Certified bond orders and spin correlations of a C₁₂H₁₂ non-Kekulé diradical with one square in the Hubbard model

The molecule is C₁₂H₁₂, with the SMILES [CH2]C(=C)C([CH2])=CC1=C(C=C)C=C1. Its 12 carbons, numbered in that order, have one π orbital each, and the 12 bonds are 1–2–3, 4–5, 6–7–8–9–10, 11–12, 2–4, 4–6, 7–12 and 8–11. The Hamiltonian is H = −t Σ hᵢⱼ + U Σ nᵢ↑nᵢ↓, where hᵢⱼ = Σσ (c†ᵢσ cⱼσ + h.c.) hops along a bond. Here t = 1 and U = 4, so energies are in units of t.

Consider the lowest state of this finite lattice model with 12 π electrons and total spin S = Sᶻ = 0, or the equal mixture if there are several. We bound its expectation values of 12 local operators X, such as h₉,₁₀, n₁↑n₁↓ and S₉·S₁₀. A bond's order is ⟨hᵢⱼ⟩/2.

Bounds are rounded outwards (lower ones down, upper ones up, after a tiny safety margin that can shift even round values). Ratios and percentages come from the printed numbers.

The Hückel levels are ±2.338, ±1.964, ±1.218, ±1, ±0.438 and 0 (twice), so 12 free electrons leave an open shell, with two in the two orbitals at 0. A Lanczos vector of spin 0 over 853,776 determinants shows that the lowest singlet has ⟨H⟩ ≤ −6.4722, against −5.4261 for the best determinant found, a correlation energy of 1.0461. So that singlet's ⟨X⟩ lies between the least and greatest values over all moments that obey its ceiling on ⟨H⟩, make ⟨A†B⟩ a positive semidefinite matrix, and have ⟨A†Z⟩ = 0 for Z = Σnᵢ − 12 and the total Sᶻ and S⁺. They are also invariant under spin rotations, particle–hole conjugation and the symmetry (1↔3). A and B run over 1, cᵢσ, nᵢ, nᵢ↑nᵢ↓, cᵢ↑cᵢ↓ and the spins Sᵢ and the families below, together with adjoints, spin-rotated images and i ↔ j.

level | added | moments | ⟨H⟩ ≥ | room under the ceiling | room/correlation energy | seconds for all X
1 | nᵢ↓cᵢ↑ on the 12 atoms | 346 | −7.6580 | 1.1858 | 113% | 4.5
2 | Sᶻᵢcⱼ↑ + S⁻ᵢcⱼ↓ on the 12 bonds | 643 | −6.9569 | 0.4847 | 46% | 11
3 | Sᶻᵢcₖ↑ + S⁻ᵢcₖ↓ on the 14 pairs i, k two bonds apart; c†ⱼ↓cᵢ↑cᵢ↓ on the 12 bonds | 1874 | −6.6967 | 0.2245 | 21% | 120
4 | stationarity conditions, ⟨[H, A†B]⟩ = 0, true of any eigenstate, for A and B of the form cᵢ↑ or nᵢ↓cᵢ↑ | 1937 | −6.6880 | 0.2158 | 21% | 120

Each end of each interval on ⟨X⟩ has its own verified certificate.

X | level 1 | level 2 | level 3 | level 4 | symmetry-averaged trial state
h₁₂ | [0.05, 1.42] | [0.41, 1.35] | [0.602, 1.269] | [0.741, 1.084] | 0.995
h₂₄ | [−0.59, 1.75] | [−0.13, 1.47] | [0.108, 1.244] | [0.235, 1.081] | 0.632
h₄₅ | [−0.49, 1.97] | [0.09, 1.82] | [0.402, 1.659] | [0.545, 1.401] | 1.162
h₄₆ | [−0.56, 1.89] | [−0.06, 1.64] | [0.218, 1.437] | [0.313, 1.271] | 0.768
h₇₈ | [−0.74, 1.81] | [−0.27, 1.53] | [0.008, 1.299] | [0.142, 1.149] | 0.628
h₉,₁₀ | [−0.45, 2.00] | [0.09, 1.88] | [0.432, 1.722] | [0.557, 1.418] | 1.212
h₉,₁₀ − h₇₈ | [−1.50, 2.32] | [−0.82, 1.75] | [−0.397, 1.390] | [−0.154, 1.129] | 0.584
n₁↑n₁↓ | [0.00, 0.22] | [0.007, 0.143] | [0.018, 0.117] | [0.037, 0.088] | 0.057
n₂↑n₂↓ | [0.00, 0.40] | [0.02, 0.25] | [0.051, 0.204] | [0.085, 0.166] | 0.119
S₁·S₃ | [−0.75, 0.75] | [−0.65, 0.74] | [−0.374, 0.233] | [−0.359, 0.217] | 0.196
S₂·S₄ | [−0.73, 0.73] | [−0.55, 0.19] | [−0.401, 0.106] | [−0.384, 0.100] | −0.128
S₉·S₁₀ | [−0.75, 0.75] | [−0.72, 0.17] | [−0.669, −0.067] | [−0.617, −0.095] | −0.488

No level proves that bond 9–10 has a higher order than 7–8 or that the spins on atoms 1 and 3 are ferromagnetically correlated, as in the trial state. Subtracting level 4's intervals of h₉,₁₀ and h₇₈ would give [−0.592, 1.276], 1.46 times as wide as bounding the difference itself. Stationarity narrows the intervals by 5% for S₂·S₄ up to 49% for h₁₂.

A worse trial state raises the ceiling. At level 3 the interval for h₇₈ then grows like this:

ceiling raised by | room | interval | width/√room
0 | 0.2245 | [0.008, 1.299] | 2.7
0.2 | 0.4245 | [−0.222, 1.508] | 2.7
0.7 | 0.9245 | [−0.616, 1.800] | 2.5
3 | 3.2245 | [−1.604, 2.001] | 2.0

From the first row to the third, the width goes as the room to the power 0.44, near the ½ expected if the least energy at fixed ⟨X⟩ is quadratic in ⟨X⟩.